A moment bootstrap for the t–J model on a chain with four-rings, pentagons and six sites per cell at n = 5/6

Spin-½ electrons move on an infinite one-dimensional lattice with sites A, B, C, D, E and F in each cell, and the operators c are projected so that no site is doubly occupied. Each cell's bonds, with the far end's cell offset in brackets, are of three types:
  α: A–B, A–F, B–E, E–F
  β: B–D, C–F, D–B(1), F–C(1)
  γ: E–A(1)
Coordination numbers are 3 for A and E, 4 for B and F, and 2 for C and D.

  H = Σ_bonds [−t T_ij + J(S_i·S_j − (1/4) n_i n_j)],

with T_ij = Σ_σ (c†_iσ c_jσ + h.c.), n_i = n_i↑ + n_i↓ and S_i the spin at i. Here t = 1 and J = 1. There are n = 5/6 electrons per site, or 5 per cell, and e is the ground-state energy per site. Which families of operators raise the lower bound on e most?

Bounds on e are rounded outwards (lower ones down, upper ones up), and a tiny safety margin can shift even round values. Gaps and percentages come from the rounded bounds.

For any operators O_a, the matrix ⟨O_a† O_b⟩ is positive semidefinite. The expectation values (moments) of a ground state averaged over the symmetries of H obey this. So the least energy of all symmetric moments that do, and that have the given density, is a lower bound, which a sum of squares certifies. Sites are named by position, so B1 is site B of cell 1. The equations of motion
  [c↑(A1), H] = −[c↑(E0) + c↑(B1) + c↑(F1)] − 0.25 [n(E0) + n(B1) + n(F1)] c↑(A1) + 0.5([S(E0) + S(B1) + S(F1)]·σ c(A1))↑ + 0.5 n(A1) [c↑(E0) + c↑(B1) + c↑(F1)] − (S(A1)·σ [c(E0) + c(B1) + c(F1)])↑,
  [c↑(B1), H] = −[c↑(D0) + c↑(A1) + c↑(D1) + c↑(E1)] − 0.25 [n(D0) + n(A1) + n(D1) + n(E1)] c↑(B1) + 0.5([S(D0) + S(A1) + S(D1) + S(E1)]·σ c(B1))↑ + 0.5 n(B1) [c↑(D0) + c↑(A1) + c↑(D1) + c↑(E1)] − (S(B1)·σ [c(D0) + c(A1) + c(D1) + c(E1)])↑,
  [c↑(C1), H] = −[c↑(F0) + c↑(F1)] − 0.25 [n(F0) + n(F1)] c↑(C1) + 0.5([S(F0) + S(F1)]·σ c(C1))↑ + 0.5 n(C1) [c↑(F0) + c↑(F1)] − (S(C1)·σ [c(F0) + c(F1)])↑
suggest which O to try, with σ the Pauli matrices.

Positive density matrices on single bonds, kept throughout, give e ≥ −1.5001. At that optimum the amplitudes g = ⟨c†_i↑ c_j↑⟩ around site B have Σg² = 4 × 0.083² ≈ 0.028, within Pauli's limit ⟨n↑⟩(1 − ⟨n↑⟩) = 0.417 × 0.583 ≈ 0.243. Operators are taken from windows: those of radius 0 to 5, counted in bonds, around the site C0 hold 1, 3, 9, 15, 24 and 30 sites. Taking as O every c_i and c†_i in the largest window gains nothing at this precision. That optimum has Σg² = 4 × 0.083² ≈ 0.028. The site is empty, spin up or spin down with probabilities 0.1667, 0.41665 and 0.41665, and Cauchy–Schwarz limits Σg² to 0.1667 × 0.41665 ≈ 0.069.

Upper bounds come from trial states. Uncorrelated sites, filled at random, have energy −25/96. A Fermi sea with one fixed spin direction on each site in a doubled cell (a net spin of 0.08 per site, densities that differ by up to 0.41 on equivalent sites) gives e ≤ −0.6976. Matrix-product states of bond dimension 16, 40 and 100 give e ≤ −0.9257, −0.9474 and −0.9539. A gap is the distance from a lower bound to −0.9539, relative to the energy −25/96 + 0.9539 ≈ 0.6935 gained over the uncorrelated sites.

Each round now tries every remaining family and keeps the best. One-site operators fill the window of radius 3, and the others that of radius 2, which has 9 bonds. Here a pair i, j is a bond; a triple i, j, k is any three connected sites; l is two bonds from i; ñ_i = n_i − 2/3. Adjoints and all spin components are included. The 5-site ρ is the density matrix of the sites B0 D0 E0 A1 B1. A ground state also has ⟨[H, O]⟩ = 0, which is tried for number-conserving O of low degree whose equation needs no new moments. Trials above a size limit were skipped. Each entry is the rise of the rounded lower bound, in percent of the distance 0.5462 from −1.5001 to the upper bound, and 0 stands for anything under 0.05.
family | new moments at first | round 1 | round 2 | round 3 | round 4
{n_i, S_i, c†_i c_j} | 200 | 21.3 | 0 | 0.7 | 0
c_i c_j | 36 | 0 | 0.1 | 0 | 0
ñ_i c_j | 209 | 0 | 1.5 | 2.8 | kept
S_i c_j | 260 | 68.2 | kept | kept | kept
ñ_i ñ_j | 24 | 0 | 0 | 0 | 0
c_i c_j c_k | 352 | 0 | 0 | 0.1 | not tried
ñ_i c_l | 409 | 0 | 0.1 | not tried | not tried
S_i c_l | 559 | 0 | 10.1 | kept | kept
5-site ρ | 317 | 61.6 | 7.5 | 2.2 | not tried
⟨[H, O]⟩ = 0 | 0 | no equations | no equations | 0 | 0.1
Once S_i c_j is in, the gain from S_i c_l grows from 0% to 10.1%. Once S_i c_j is in, the gain from ñ_i c_j grows from 0% to 1.5%. Most of what 5-site ρ offered in round 1 is also supplied by S_i c_j. Most of what {n_i, S_i, c†_i c_j} offered in round 1 is also supplied by S_i c_j.

In the ladder each row adds to those above it. The last columns are some uncertified means at one optimum. Sums and limits use their unrounded values.
added | moments | largest matrix | seconds for this solve alone | lower bound | gap | T_ij on α | S_i·S_j on α | T_ij on β | S_i·S_j on β | T_ij on γ | Σg² | its Cauchy–Schwarz limit
bonds only | 12 | 2 | <0.1 | −1.5001 | 79% | 0.333 | −0.500 | 0.333 | −0.500 | 0.333 | 0.028 | 0.069
c_i | 70 | 30 | <0.1 | −1.5001 | 79% | 0.333 | −0.500 | 0.333 | −0.500 | 0.333 | 0.028 | 0.069
S_i c_j | 330 | 48 | 0.2 | −1.1276 | 25% | 0.272 | −0.269 | 0.324 | −0.285 | 0.211 | 0.022 | 0.075
S_i c_l | 1066 | 78 | 2 | −1.0724 | 17% | 0.287 | −0.213 | 0.302 | −0.260 | 0.252 | 0.022 | 0.080
ñ_i c_j | 1456 | 96 | 3 | −1.0569 | 15% | 0.274 | −0.203 | 0.319 | −0.243 | 0.243 | 0.022 | 0.079
⟨[H, O]⟩ = 0 | 1456 | 96 | 3 | −1.0562 | 15% | 0.275 | −0.202 | 0.314 | −0.246 | 0.255 | 0.022 | 0.078
A spin with four neighbours has Σ_j S_i·S_j ≥ −1.5. In the row 'c_i', site B holds a spin with probability 0.833, which allows −1.250, yet the sum is −2.000. The later rows respect this to 0.01 at that site.

From the bound −1.0562 after round 4, leaving out S_i c_j costs 0.4439; c_i costs 0.0994; S_i c_l costs 0.0616; ñ_i c_j costs 0.0161; ⟨[H, O]⟩ = 0 costs 0.0007.

The gap 0.1023 of the best bound splits among the terms of H by the difference of their uncertified means:
term | coefficient per site | mean in the bound | in the best trial state | part of the gap
T_ij on α bonds | −2/3 | 0.2749 | 0.1788 | 0.0641
S_i·S_j on α bonds | 2/3 | −0.2023 | −0.1844 | 0.0119
n_i n_j on α bonds | −1/6 | 0.6688 | 0.7169 | −0.0080
T_ij on β bonds | −2/3 | 0.3138 | 0.3309 | −0.0114
S_i·S_j on β bonds | 2/3 | −0.2460 | −0.2210 | 0.0167
n_i n_j on β bonds | −1/6 | 0.6535 | 0.6068 | 0.0078
T_ij on γ bonds | −1/6 | 0.2551 | 0.1249 | 0.0217
S_i·S_j on γ bonds | 1/6 | −0.4336 | −0.4137 | 0.0033
n_i n_j on γ bonds | −1/24 | 0.7108 | 0.8038 | −0.0039
These approximate parts add up to 0.1022.

Result: −1.0562 ≤ e ≤ −0.9539, a gap of 15%. The best mean-field energy found, −0.6976, is too high by 0.2563 to 0.3586.